A moment bootstrap for the t–J model on the face-centred cubic lattice at n = 5/6

Spin-½ electrons move on an infinite three-dimensional lattice, and the operators c are projected so that no site is doubly occupied. The bond vectors, in the lattice basis, are (1,0,0), (0,1,0), (0,0,1), (1,0,−1), (1,−1,0), (0,1,−1). Each site has twelve bonds.

  H = Σ_bonds [−t T_ij + J(S_i·S_j − (1/4) n_i n_j)],

with T_ij = Σ_σ (c†_iσ c_jσ + h.c.), n_i = n_i↑ + n_i↓ and S_i the spin at i. Here t = −1 and J = 0.3. There are n = 5/6 electrons per site, and e is the ground-state energy per site. Which families of operators raise the lower bound on e most?

Bounds on e are rounded outwards (lower ones down, upper ones up), and a tiny safety margin can shift even round values. Gaps and percentages come from the rounded bounds.

For any operators O_a, the matrix ⟨O_a† O_b⟩ is positive semidefinite. The expectation values (moments) of a ground state averaged over the symmetries of H obey this. So the least energy of all symmetric moments that do, and that have the given density, is a lower bound, which a sum of squares certifies. Sites are named by position, so 100 is the site at (1,0,0). The equation of motion
  [c↑(111), H] = [c↑(011) + c↑(012) + c↑(021) + c↑(101) + c↑(102) + c↑(110) + c↑(112) + c↑(120) + c↑(121) + c↑(201) + c↑(210) + c↑(211)] − 0.075 [n(011) + n(012) + n(021) + n(101) + n(102) + n(110) + n(112) + n(120) + n(121) + n(201) + n(210) + n(211)] c↑(111) + 0.15([S(011) + S(012) + S(021) + S(101) + S(102) + S(110) + S(112) + S(120) + S(121) + S(201) + S(210) + S(211)]·σ c(111))↑ − 0.5 n(111) [c↑(011) + c↑(012) + c↑(021) + c↑(101) + c↑(102) + c↑(110) + c↑(112) + c↑(120) + c↑(121) + c↑(201) + c↑(210) + c↑(211)] + (S(111)·σ [c(011) + c(012) + c(021) + c(101) + c(102) + c(110) + c(112) + c(120) + c(121) + c(201) + c(210) + c(211)])↑
suggests which O to try, with σ the Pauli matrices.

Positive density matrices on single bonds, kept throughout, give e ≥ −3.2001. At that optimum the amplitudes g = ⟨c†_i↑ c_j↑⟩ around a site have Σg² = 12 × 0.083² ≈ 0.083, within Pauli's limit ⟨n↑⟩(1 − ⟨n↑⟩) = 0.417 × 0.583 ≈ 0.243. Operators are taken from windows: those of radius 0 and 1, counted in bonds, around the sites 002 003 011 012 101 102 110 111 hold 8 and 44 sites. Taking as O every c_i and c†_i in the largest window gives −2.9387. That optimum has Σg² = 12 × 0.071² ≈ 0.060. The site is empty, spin up or spin down with probabilities 0.1667, 0.41665 and 0.41665, and Cauchy–Schwarz limits Σg² to 0.1667 × 0.41665 ≈ 0.069.

Upper bounds come from trial states. Uncorrelated sites, filled at random, have energy −0.3125. A Fermi sea with one fixed spin direction on each site in a tripled cell (a net spin of 0.33 per site, densities that differ by up to 0.05 on equivalent sites) gives e ≤ −1.0672. Separate rods holding 13/24 of the bonds, in matrix-product states of bond dimension 50, give e ≤ −1.0260. A gap is the distance from a lower bound to −1.0672, relative to the energy −0.3125 + 1.0672 = 0.7547 gained over the uncorrelated sites.

Each round now tries every remaining family and keeps the best. One-site operators fill the window of radius 1, and the others that of radius 0, which has 18 bonds. Here a pair i, j is a bond; l is two bonds from i; ñ_i = n_i − 2/3. Adjoints and all spin components are included. The 5-site ρ is the density matrix of the sites 010 011 100 101 110. Each entry is the rise of the rounded lower bound, in percent of the distance 1.8715 from −2.9387 to the upper bound, and 0 stands for anything under 0.05.
family | new moments at first | round 1 | round 2 | round 3
{n_i, S_i, c†_i c_j} | 100 | 45.1 | 0.1 | 0
c_i c_j | 22 | 0 | 0.6 | 0
ñ_i c_j | 64 | 4.0 | 0.9 | kept
S_i c_j | 86 | 62.5 | kept | kept
S_i S_j | 26 | 19.8 | 0 | 0
ñ_i ñ_j | 14 | 0 | 0 | 0
c†_i c_l | 20 | 0 | 0 | 0
S_i S_l | 17 | 0 | 0 | 0
5-site ρ | 92 | 46.9 | 0.5 | 0.2
Once S_i c_j is in, the gain from c_i c_j grows from 0% to 0.6%. Most of what 5-site ρ offered in round 1 is also supplied by S_i c_j. Most of what {n_i, S_i, c†_i c_j} offered in round 1 is also supplied by S_i c_j.

In the ladder each row adds to those above it. The last columns are some uncertified means at one optimum. Sums and limits use their unrounded values.
added | moments | largest matrix | seconds for this solve alone | lower bound | gap | T_ij | S_i·S_j | n_i n_j | Σg² | its Cauchy–Schwarz limit
bonds only | 4 | 2 | <0.1 | −3.2001 | 283% | −0.333 | −0.500 | 0.667 | 0.083 | 0.069
c_i | 19 | 44 | <0.1 | −2.9387 | 248% | −0.282 | −0.519 | 0.692 | 0.060 | 0.069
S_i c_j | 105 | 80 | 0.3 | −1.7697 | 93% | −0.215 | −0.099 | 0.667 | 0.035 | 0.069
ñ_i c_j | 207 | 116 | 0.6 | −1.7520 | 91% | −0.214 | −0.089 | 0.681 | 0.034 | 0.069
5-site ρ | 268 | 116 | 0.7 | −1.7489 | 90% | −0.215 | −0.086 | 0.679 | 0.035 | 0.069
all the others at once | 516 | 144 | 2 | −1.7487 | 90% | −0.215 | −0.085 | 0.680 | 0.035 | 0.069
A spin with twelve neighbours has Σ_j S_i·S_j ≥ −3.5. In the row 'c_i', a site holds a spin with probability 0.833, which allows −2.916, yet the sum is −6.231. The later rows respect this to 0.01.

From the bound −1.7489 after round 3, leaving out S_i c_j costs 0.2629; c_i costs 0.2459; ñ_i c_j costs 0.0110; 5-site ρ costs 0.0031.

The gap 0.6815 of the best bound splits among the terms of H by the difference of their uncertified means:
term | coefficient per site | mean in the bound | in the best trial state | part of the gap
T_ij | 6 | −0.2150 | −0.1542 | 0.365
S_i·S_j | 1.8 | −0.0849 | 0.0926 | 0.320
n_i n_j | −0.45 | 0.6795 | 0.6866 | −0.003

Result: −1.7487 ≤ e ≤ −1.0672, a gap of 90%.